A lower bound from overlapping impurity models for [16]annulene in the Hubbard model

The molecule is C₁₆H₁₆, with the SMILES C1=CC=CC=CC=CC=CC=CC=CC=C1. Its 16 carbons, numbered in that order, have one π orbital each, and the 16 bonds are 1–2–…–16 and 1–16. The Hamiltonian is H = −t Σ hᵢⱼ + U Σ nᵢ↑nᵢ↓, where hᵢⱼ = Σσ (c†ᵢσ cⱼσ + h.c.) hops along a bond. Here t = 1 and U = 4, so energies are in units of t.

We bound E₀, the lowest energy of this finite lattice model with 16 π electrons, by writing H as small impurity models plus free electrons.

Bounds are rounded outwards (lower ones down, upper ones up). Gaps and their percentages come from the printed numbers.

The Hückel levels are ±2, ±1.848 (twice), ±1.414 (twice), ±0.765 (twice) and 0 (twice), so 16 free electrons leave an open shell, with two in the two orbitals at 0. The best determinant found, which breaks spin symmetry with |n↑ − n↓| up to 0.77, gives −7.505 and a matrix-product state of bond dimension 320 gives E₀ ≤ −9.214. The difference, 1.709, serves as the correlation energy.

Let P be the spin-summed density matrix of free electrons at a temperature τ. For τ = 2, the best of seven tried for single atoms, the chemical potential is 0.00 and the occupations, each rounded from its full value, are 1.46, 1.43 (×2), 1.34 (×2), 1.19 (×2), 1.00 (×2), 0.81 (×2), 0.66 (×2), 0.57 (×2) and 0.54. In P, atom i is tied to just one other orbital, its bath fᵢ ∝ Σ Pᵢⱼcⱼ over j ≠ i. Since 4n↑n↓ = 2(n − 1)² + 2(n − 1), we take from H, for each atom, the two-orbital piece 2(nᵢ − 1)² − vΣσ(c†ᵢσfᵢσ + h.c.), with fᵢ normalized. What remains has no interaction, and the lowest energies of all the parts add up to a lower bound, although the fᵢ overlap. A piece's lowest energy is 1 − √(1 + 4v²). Below, fᵢ is row i of 100P, rounded and without its smallest entries, for the first of the equivalent atoms; v is tuned; and the slack is the piece's mean in the symmetry-averaged trial state less its bound.

atoms | fᵢ ∝ | v | energy ≥ | slack
1, 2, 3, 4, 5, 6, 7, 8, 9, 10, 11, 12, 13, 14, 15, 16 | 24c₂ + 24c₁₆ | 0.71 | −0.7368 | 0.157

The 16 pieces add up to at least −11.7888. H's one-body matrix less theirs has eigenvalues e = ±0.0082, ±0.0076 (twice), ±0.0058 (twice), ±0.0031 (twice) and 0 (twice), and the remainder is Σ e(n − 1) over those orbitals. With 16 electrons Σ e(n − 1) is at least −0.083, so E₀ ≥ −0.083 − 11.7888 = −11.8718. The 16 pieces' slacks add up to 2.512, which is 95% of the 2.6578 between this and the upper bound.

With P unrounded, τ sets how far the baths reach. A piece can also be a bond with its baths (orthogonalized to it and each other), any one-body terms and tuned shares of U. Each bound is found and verified in about 0.03 s for atoms and 0.09 s for bonds, and gaps are shares of the correlation energy.

τ | neighbours' share of Σ Pᵢⱼ², i ≠ j | E₀ ≥ from 16 atoms | gap | E₀ ≥ from 16 bonds | gap
0.1 | 90% | −13.070 | 226% | −12.007 | 163%
0.2 | 91% | −12.950 | 219% | −11.871 | 155%
0.3 | 93% | −12.659 | 202% | −11.520 | 135%
0.5 | 97% | −12.118 | 170% | −10.749 | 90%
0.7 | 99% | −11.847 | 154% | −10.250 | 61%
1 | 99.6% | −11.713 | 146% | −9.972 | 44%
2 | >99.9% | −11.686 | 145% | −10.241 | 60%

At τ = 1, the 16 connected triples with their baths (up to six orbitals, 2.2 s) give E₀ ≥ −9.636, a gap of 25%. Without baths, the bounds and gaps are −20.110 (638%) for atoms, −16.556 (430%) for bonds, −11.533 (136%) for triples and −10.314 (64%) for connected sets of four. At best, −9.636 ≤ E₀ ≤ −9.214. At other U, the best of those temperatures give:

U | best determinant | E₀ ≤ | τ | E₀ ≥ from atoms | gap | τ | E₀ ≥ from bonds | gap
0.5 | −18.147 | −18.212 | 0.1 | −18.817 | 931% | 0.3 | −18.608 | 609%
1 | −16.205 | −16.474 | 0.1 | −17.524 | 390% | 0.3 | −17.106 | 235%
2 | −12.498 | −13.459 | 0.5 | −15.235 | 185% | 0.7 | −14.224 | 80%
8 | −3.937 | −5.264 | 2 | −7.389 | 160% | 2 | −5.809 | 41%